The spin of four strongly repelling electrons on a nine-dot piece of the triangular lattice

The dots, with one orbital each, lie on a triangular grid:

 1   2   3
   4   5   6
     7   8   9

The 16 nearest-neighbour bonds are 1–2–3, 4–5–6, 7–8–9, 1–4, 2–4, 2–5, 3–5, 3–6, 4–7, 5–7, 5–8, 6–8 and 6–9. The Hamiltonian is H = −t Σ hᵢⱼ + U Σ nᵢ↑nᵢ↓, where hᵢⱼ = Σσ (c†ᵢσ cⱼσ + h.c.) hops along a bond. Here t = −1, so energies are in units of |t|.

This finite Hubbard model holds four electrons, and E(S) is its lowest energy with total spin S. Which spin does the ground state have at large U, and from which U on can that be proved?

Each U that suffices for the proof is rounded up (after a tiny safety margin that can shift even round values), as are bounds marked ≤. Ratios come from the printed numbers.

The one-electron levels are −2 (twice), −1.2924, −1 (twice), 0.3973, 1, 2 and 3.8951. The fully polarized state fills the lowest four, for an energy of −6.2924 at any U. Let T be the hopping, P project on states with no doubly occupied dot, and Q = 1 − P. At U = ∞ only PTP is left.

S | multiplets in P | in Q | lowest of T | lowest of PTP
0 | 252 | 288 | −8.0000 | −6.3631
1 | 378 | 252 | −7.2924 | −6.2795
2 | 126 | 0 | −6.2924 | −6.2924

The singlet wins at U = ∞, and since that state feels no repulsion, its energy E* ≈ −6.3631 is an upper bound at every U. For another spin, let γ be the height of PTP above E*, and κ the depth of T below E*, so that Q(H − E*)Q ≥ U − κ. With B = QTP, the Schur complement shows that this spin lies above E* once U > κ + ‖B(PTP − E*)⁻¹B†‖, and more crudely once U > κ + ‖B‖²/γ. For S = 1 the crude value is about 0.9293 + 19.35/0.0836. Keeping all of QHQ gives the exact U at which the spin passes E*. Each value is rounded up and verified (0.3 s in all), and covers every larger U. S = 2 has no states in Q, and stays above E*.

S | κ | γ | ‖B‖² | U that suffices: crude | with the resolvent | with all of QHQ
1 | 0.9293 | 0.0836 | 19.35 | 233 | 21.3 | 17

So the ground state is a singlet for every U ≥ 17. The crude test asks for 14 times that, and the resolvent for 1.25 times. The singlet's own energy is lower at finite U, and an upper bound found at one U holds for all smaller U. Using it in place of E* extends the proof a step at a time.

from U | E(0) ≤ | first other spin to reach it | proved down to U
17 | −6.5492 | 1 | 4.14
4.14 | −6.9752 | 1 | 1.1
1.1 | −7.5446 | none | 0

Together these prove S = 0 for all U ≥ 0. Uncertified values of E(S) − E*, for the spins that depend on U, are:

U | S = 0 | S = 1
0.5 | −1.403 | −0.769
1 | −1.215 | −0.635
2 | −0.940 | −0.433
5 | −0.534 | −0.147
10 | −0.302 | −0.049
20 | −0.160 | 0.012
50 | −0.066 | 0.054

Other electron numbers N < 9 go the same way, where no spin has over 2600 multiplets.

N | E* | other S | κ | γ | ‖B‖² | U with the resolvent | with all of QHQ
2 | −4.0000 (S = 1) | 0 | 0.0000 | 0.3261 | 16.84 | 4.01 | 0.01
3 | −5.3046 (S = 1/2) | 3/2 | −0.0122 | 0.0122 | 0.00 | 0 | 0
5 | −7.2924 (S = 5/2) | 1/2 | 2.0000 | 0.2467 | 27.88 | 18.2 | 13.4
5 | the same | 3/2 | 1.0000 | 0.1246 | 19.58 | 19.5 | 15.6